A spin glass with local fields on the honeycomb lattice, repeating every 18 sites

The infinite honeycomb lattice consists of the integer points (x, y) with x − y not divisible by 3, with metric R² = x² + xy + y². Spins σ = ±1 have H = −Σ J σσ′ − Σ η σ, with bonds on the pairs at R² = 1. The couplings have periods (3,3) and (−3,6). A cell's sites are a (1,0), b (0,1), c (2,1), d (0,2), e (1,2), f (3,2), g (−1,3), h (1,3), i (2,3), j (−1,4), k (0,4), l (2,4), m (−2,5), n (0,5), o (1,5), p (−1,6), q (1,6), r (0,7). Two letters name a bond, which may cross into the next cell. Unless listed, J = 1 and η = 0.

Sample 1: J = −1 on no, np; η = −1 on j; η = 1 on k, p; η = −2 on o; η = 2 on e.
Sample 2: J = −1 on eh, fi, jm; η = −1 on q; η = 1 on f; η = −2 on r; η = 2 on b, c, g, j, l.
Sample 3: J = −1 on cr, dg, fm, fr, jk; η = −1 on a, f, j; η = 1 on b; η = −2 on n, r; η = 2 on d, l, p.
Sample 4: J = −1 on fi, fr; η = −1 on o; η = 1 on m; η = −2 on e, g, n; η = 2 on k.

Bound each sample's ground-state energy per cell, E₀, over all configurations of the infinite lattice.

Per cell, E = −S + 2W, where S is the sum of the strengths |J| and |η|, and W is that sum over the broken (positive) terms. A loop with a negative product of J, or a path [a…b] with a negative product of J and its two end fields, must break one of these terms. If such loops and paths are weighted so that those through each term add to at most its strength, their total weight is at most W. Those tried here repeat no letter, paths have at most 6 terms, and loops must close in the infinite lattice.

Sample 1 has S = 34. Its shortest candidate has 3 terms ([jk]), and the best weights give W ≥ 1. Breaking jk in every cell would pay for it, but gives [knp] no break. Allowing up to 4, 5, 6 terms (3, 7, 20 candidates) gives 2, 2, 4.
The certificate puts weight 1 on [edgj], amjknp, [khilo], [oqrcp]. So E₀ ≥ −34 + 2·4 = −26.
Setting σ = −1 only on n breaks kn, j, o (a single letter is a field), so W = 4 and E₀ = −26. The shortest loops and paths proved 25% of W. A ground state can break terms with spare strength only at zero density, and here these are ab, bd, bl, ce, eh, fi, fm, fr, gq, no, e.

Sample 2 has S = 41. Its shortest candidates have 3 terms ([cr], [fr], [gq]), and the best weights give W ≥ 3. Breaking cr, fr, gq in every cell would pay for these, but gives [fil] no break. Allowing up to 4, 5, 6 terms (10, 17, 39 candidates) gives 4, 5, 6.
The certificate puts weight 1 on [cr], [fil], [gqr], [loq], [bamj], [cehkj]. So E₀ ≥ −41 + 2·6 = −29.
Setting σ = +1 on the whole cell breaks eh, fi, jm, q, r, so W = 6 and E₀ = −29. The shortest loops and paths proved 50% of W. Strength is spare on ap, bd, bl, cp, de, dg, fm, fr, gj, hi, kn, no, np, b, g.

Sample 3 has S = 41. Its shortest candidates have 3 terms ([ab], [ap], [fr], [np]), and the best weights give W ≥ 3. Breaking fr, np, a in every cell would pay for these, but gives [fil] no break. Allowing up to 4, 5, 6 terms (11, 20, 53 candidates) gives 4, 5, 6.
The certificate puts weight 1 on [ap], [fr], [np], [jkn], [loqr], ablifm. So E₀ ≥ −41 + 2·6 = −29.
Setting σ = −1 only on g, j, m, n, o, q, r breaks am, kn, lo, np, a, f, so W = 6 and E₀ = −29. The shortest loops and paths proved 50% of W. Strength is spare on bd, ce, cp, cr, de, dg, eh, gj, gq, hi, hk, jm, no, b, d, l.

Sample 4 has S = 37. Its shortest candidate has 3 terms ([kn]), and the best weights give W ≥ 1. Breaking kn in every cell would pay for it, but gives [ehk] no break. Allowing up to 4, 5, 6 terms (5, 7, 25 candidates) gives 3, 3, 4.
The certificate puts weight 1 on [kn], [ehk], [gjm], ablifm. So E₀ ≥ −37 + 2·4 = −29.
Setting σ = +1 only on f, j, k, m breaks am, gj, hk, kn, so W = 4 and E₀ = −29. The shortest loops and paths proved 25% of W. Strength is spare on ap, bd, ce, cp, cr, de, dg, fr, gq, hi, jk, lo, no, np, oq, qr, e, g, n, o.

All this took 0.1 s.